Eight neutrons in the 0j15/2 shell with a Gaussian force: bounds on the lowest I = 23 level

Eight neutrons occupy one j = 15/2 orbit, a finite basis of 16 states. In MeV,
H = −2 n₀ − 0.64 n₂ − 0.34 n₄ − 0.23 n₆ − 0.17 n₈ − 0.13 n₁₀ − 0.1 n₁₂ − 0.07 n₁₄,
where n_J counts the pairs of angular momentum J = 0, 2, …, 14. The pair energies come, scaled and rounded, from an attraction ∝ exp(−r²/μ²) that acts only in even partial waves, with μ = 0.5 in units of the oscillator length. Bound E, the lowest of the six levels with total spin I = 23.

Bounds are rounded outwards (lower ones down, upper ones up), and the certificate's collected terms down. Gaps and percentages come from the printed numbers.

⟨H⟩ depends only on the mean n_J ≥ 0, so minimizing it under any conditions that every state obeys bounds E from below. There are 8·7/2 = 28 pairs, so E ≥ 28·(−2) = −56. Written as a sum over pairs, I² fixes X = 6 n₂ + 20 n₄ + 42 n₆ + 72 n₈ + 110 n₁₀ + 156 n₁₂ + 210 n₁₄ at I(I + 1) + 8·6·j(j + 1) = 552 + 3060 = 3612. These sum rules give −22.81, at n₀ = 54/5 and n₁₄ = 86/5.

The square of the rank-k multipole operator (k = 2, …, 15) can't be negative. Recoupled into pairs, it is G_k = 8 + 2 Σ R_k(J) n_J ≥ 0, with R_k(J) = −16{15/2 15/2 J; 15/2 15/2 k} (a 6j symbol). With v particles unpaired (the seniority), the quasi-spin Casimir gives n₀ = (8 − v)(10 − v)/32. The levels divide into 3 with v = 6 and 3 with v = 8, so n₀ ≤ 1/4.

Of these 15 inequalities the minimum violates eight. Each step imposes the violated one that raises the bound most. Only the closest runners-up are named, and bounds come from the unrounded minima.
1. Imposing n₀ ≤ 1/4 gives E ≥ −8.64, at n₀ = 1/4, n₂ ≈ 10.86 and n₁₄ ≈ 16.89. In its place, G₁₅ (which was −14) would give −10.56, G₃ (which was −23) would give −11.55 and G₇ (which was −19) would give −11.68.
2. G₃ = 8 − (881790 n₀ + 642694 n₂ + 194470 n₄ − 236642 n₆ − 400722 n₈ − 164970 n₁₀ + 294294 n₁₂ + 248430 n₁₄)/440895 is −17.8 there. Imposing G₃ ≥ 0 gives E ≥ −6.18, at n₀ = 1/4, n₂ ≈ 5.05, n₈ ≈ 8.59 and n₁₄ ≈ 14.11. In its place, G₁₅ (which was −7.4) would give −6.34, G₅ (which was −16) would give −7.46 and G₁₀ (which was −2.2) would give −8.28.
3. G₅ = 8 − (25194 n₀ + 9386 n₂ − 8758 n₄ − 7462 n₆ + 6738 n₈ + 4914 n₁₀ − 9438 n₁₂ + 11154 n₁₄)/12597 is −13.4 there. Imposing G₅ ≥ 0 gives E ≥ −5.48, at n₀ = 1/4, n₂ ≈ 2.54, n₆ ≈ 9.61, n₁₂ ≈ 1.54 and n₁₄ ≈ 14.06. In its place, G₁₂ (which was −2.2) would give −6.07.
4. G₄ = 8 + (529074 n₀ + 297882 n₂ − 57214 n₄ − 233478 n₆ − 82278 n₈ + 179010 n₁₀ + 85722 n₁₂ − 248430 n₁₄)/264537 is −9.8 there. Imposing G₄ ≥ 0 gives E ≥ −5.37, at n₀ = 1/4, n₂ ≈ 2.97, n₆ ≈ 3.12, n₈ ≈ 5.44, n₁₂ ≈ 6.20 and n₁₄ ≈ 10.02. In its place, G₇ (which was −3.8) would give −5.37.
5. G₈ = 8 + (965770 n₀ − 215878 n₂ − 150190 n₄ + 305762 n₆ − 313158 n₈ + 293930 n₁₀ − 359086 n₁₂ − 72670 n₁₄)/482885 is −0.50 there. Imposing G₈ ≥ 0 gives E ≥ −5.37, at n₀ = 1/4, n₂ ≈ 2.96, n₆ ≈ 3.26, n₈ ≈ 5.17, n₁₀ ≈ 0.221, n₁₂ ≈ 6.06 and n₁₄ ≈ 10.07.
Now all 15 hold. For a certificate, subtract the conditions with rounded multipliers, collect terms, and give all 28 pairs the lowest coefficient:
H ≥ H − 1.212 (1/4 − n₀) − 0.1349 G₃ − 0.05929 G₅ − 0.01235 G₄ − 0.001128 G₈ − 0.002367 (X − 3612)
≥ 6.5852 − 0.4266 n₀ − 0.4268 n₂ − 0.3661 n₄ − 0.4268 n₆ − 0.4268 n₈ − 0.4268 n₁₀ − 0.4268 n₁₂ − 0.4268 n₁₄
≥ 6.5852 − 28·0.4268 ≥ −5.37.
Leaving out one group at a time, the linear program falls to −8.28 without the odd-rank G_k, to −7.20 without seniority and by just 0.002 (before rounding) without the even-rank G_k.

Trial states in this sector bound E from above. One of greatest G₂, with n_J ≈ 0.25, 1.00, 1.93, 2.50, 3.64, 4.16, 5.66, 8.85, gives E ≤ −4.71. The best I = 23 vector in 28 determinants (10 ms), with n_J ≈ 0.25, 1.27, 1.76, 2.16, 3.32, 4.65, 6.21, 8.37, gives E ≤ −4.78. The best vector's excess of 0.59 MeV over −5.37 comes from the certificate's terms (multiplier times value in the unrounded state), led by 0.1349·1.92 for G₃ (44%), 0.05929·2.71 for G₅ (27%), 0.0607·1.76 for n₄ (18%) and 0.01235·3.91 for G₄ (8%). The other 3% is rounding and smaller terms.

For O of the form a†a†a† (T1) or a†a†a (T2), the three-body terms of O†O + OO† ≥ 0 cancel, which leaves 40 matrix conditions on the n_J, of size ≤ 8. Step 5 violates 23, above all T2 at rank 7/2. That one implies 18 n₀ + 22 n₂ + 47 n₄ + n₆ − 13 n₈ + 109 n₁₀ − 9 n₁₂ − 41 n₁₄ ≥ 0, where step 5 has −438, and this cut alone gives −5.35. With all 40, a minimum (uncertified) has n_J ≈ 0.25, 1.84, 1.44, 2.49, 3.13, 4.00, 5.89, 8.97.
conditions | E ≥ | gap | time
sum rules | −22.81 | 934% | <1 ms
linear program | −5.37 | 31% | 2 ms
+ T1 | −5.26 | 25% | 20 ms
+ T2 | −5.01 | 12% | 70 ms
Gaps to the upper bound are shares of the 1.93 MeV spread of the pair energies. So −5.01 ≤ E ≤ −4.78 MeV, with the lower bound from the T2 row, whose own certificate isn't printed.

Nearby spins have these numbers of levels, two lower bounds and upper bound.
I | levels | linear program | + T1, T2 | E ≤
19 | 14 | −6.34 | −6.05 | −5.65
20 | 15 | −6.25 | −5.95 | −5.64
21 | 10 | −6.15 | −5.86 | −5.55
22 | 10 | −6.04 | −5.76 | −5.54
23 | 6 | −5.37 | −5.01 | −4.78
24 | 7 | −5.82 | −5.54 | −5.47
25 | 4 | −5.14 | −4.78 | −4.48
26 | 4 | −5.01 | −4.67 | −4.57
A further trial vector, of unrestricted spin, puts the ground state at or below −9.15. Run on all 32 possible spins, listed or not, the linear program proves that it has I = 0, the least bound among the rest being −8.06 at I = 2.